The mixture A₄B₄C in a three-dimensional trap, with Gaussian forces

Four bosons A of mass 4, four bosons B of mass 6 and one particle C of mass 1 move in ℝ³, each with p²/2m + ½mx² (ħ = ω = 1). A pair at distance r has V = 0 for AA, V = −0.4 exp(−r²/4) for AB, V = 0.4 exp(−r²/4) for AC, V = 0.4 exp(−r²/4) for BB and V = 0.4 exp(−r²/4) for BC. E is the ground-state energy.

Bounds, including those on the pairs' levels, are rounded outwards (lower ones down, upper ones up). The gap and percentages come from the printed numbers.

The total mass is 16 + 24 + 1 = 41. Post's identity makes H − 3/2 a sum of pair terms ½wp² + ½kr² + V, with k = mm′/41 and w = (m + m′)²/(41mm′). Bazley's projection certifies their levels.
pair | number | k | w | √(wk) | first order | level ≥
AA | 6 | 16/41 | 4/41 | 0.1951 | 0.2927 + 0 | 0.2926
AB | 16 | 24/41 | 25/246 | 0.2439 | 0.3659 − 0.3448 | 0.0181
AC | 4 | 4/41 | 25/164 | 0.12195 | 0.1829 + 0.2660 | 0.4161
BB | 6 | 36/41 | 4/41 | 0.29268 | 0.4390 + 0.3547 | 0.7916
BC | 4 | 6/41 | 49/246 | 0.1707 | 0.2561 + 0.2725 | 0.5077
So E ≥ 1.5 + 6 × 0.2926 + 16 × 0.0181 + 4 × 0.4161 + 6 × 0.7916 + 4 × 0.5077 = 11.9900.

The internal kinetic energy of A₄ and B₄ can be reshared, since any normalized mix of pᵢ − P/N, pⱼ − P′/N′ and two species' relative momentum is conjugate to r, with P and P′ their total momenta. A share s from N bosons of total mass M gives like pairs w = 4s/M, and n unlike pairs √w = Σ√(s(N − 1)²/Mn) + √((M + M′)²/41MM′n). A gives 0.342 (was 16/41) to AA, 0.651 (was 24/41) to AB and 0.007 (was 1/41) to AC; B gives 0.504 (was 16/41) to AB, 0.485 (was 24/41) to BB and 0.011 (was 1/41) to BC (0.50 s to optimize).
pair | w, rounded down | √(wk) | first order | level ≥
AA | 0.342 × 1/4 ≥ 0.085500 | 0.18266 | 0.2740 + 0 | 0.2739
AB | [√(0.651 × 9/256) + √(0.504 × 3/128) + √(25/3936)]² ≥ 0.11537 | 0.25987 | 0.3898 − 0.3416 | 0.0451
AC | [√(0.007 × 9/64) + √(289/2624)]² ≥ 0.13194 | 0.11346 | 0.1702 + 0.2728 | 0.4089
BB | 0.485 × 1/6 ≥ 0.080833 | 0.2664 | 0.3996 + 0.3585 | 0.7561
BC | [√(0.011 × 3/32) + √(625/3936)]² ≥ 0.18541 | 0.1647 | 0.2471 + 0.2758 | 0.5018
Now E ≥ 1.5 + 6 × 0.2739 + 16 × 0.0451 + 4 × 0.4089 + 6 × 0.7561 + 4 × 0.5018 = 12.0444.

From above take exp(−½Σar²), with a = 0.39 for AA, 0.66 for AB, 0.051 for AC, 0.8 for BB and 0.097 for BC. A pair has ⟨r²⟩ = (3/2)R and ⟨exp(−r²/4)⟩ = (1 + R/4)^(−3/2), where R is its resistance in a network of conductances a. Modes within A have stiffness 4 × 0.39 + 4 × 0.66 + 1 × 0.051 = 4.251 and within B have stiffness 4 × 0.66 + 4 × 0.8 + 1 × 0.097 = 5.937. Energies are rounded up.
pair | R | (3/4)a(1/m + 1/m′) | (3/4)kR | ⟨V⟩ | all such pairs
AA | 2/4.251 ≈ 0.470478 | 0.146250 | 0.137701 | 0 | 1.703706
AB | (3/4)/4.251 + (3/4)/5.937 + 1/10.693703 ≈ 0.396268 | 0.206250 | 0.173972 | −0.347155 | 0.529072
AC | (3/4)/4.251 + 1/0.5782492 ≈ 1.905787 | 0.047813 | 0.139448 | 0.222964 | 1.640900
BB | 2/5.937 ≈ 0.33687 | 0.200000 | 0.221842 | 0.354312 | 4.656924
BC | (3/4)/5.937 + 1/0.588134 ≈ 1.82662 | 0.084875 | 0.200483 | 0.227523 | 2.051524
With the centre of mass, E ≤ 12.0822.

So 12.0444 ≤ E ≤ 12.0822. The gap 0.0378 is 0.40% of the trial state's Σ|⟨V⟩| = 9.48, and resharing closed 59% of Post's. Gaussians of the unrounded widths overshoot the reshared levels by totals of 0.0006 for AA, 0.0012 for AB, 0.0217 for AC, 0.0001 for BB and 0.0093 for BC, leaving 0.0049 for the trial state's extra kinetic energy and rounding. Attraction wins, as E is below the free 13.5.

Changing only AB gives:
V for AB | A's share to AB | Post | reshared | upper
0.4 exp(−r²/4) | 0.522 | 23.010 | 23.033 | 23.069
−0.2 exp(−r²/4) | 0.625 | 14.782 | 14.817 | 14.854
−0.8 exp(−r²/4) | 0.695 | 6.346 | 6.459 | 6.500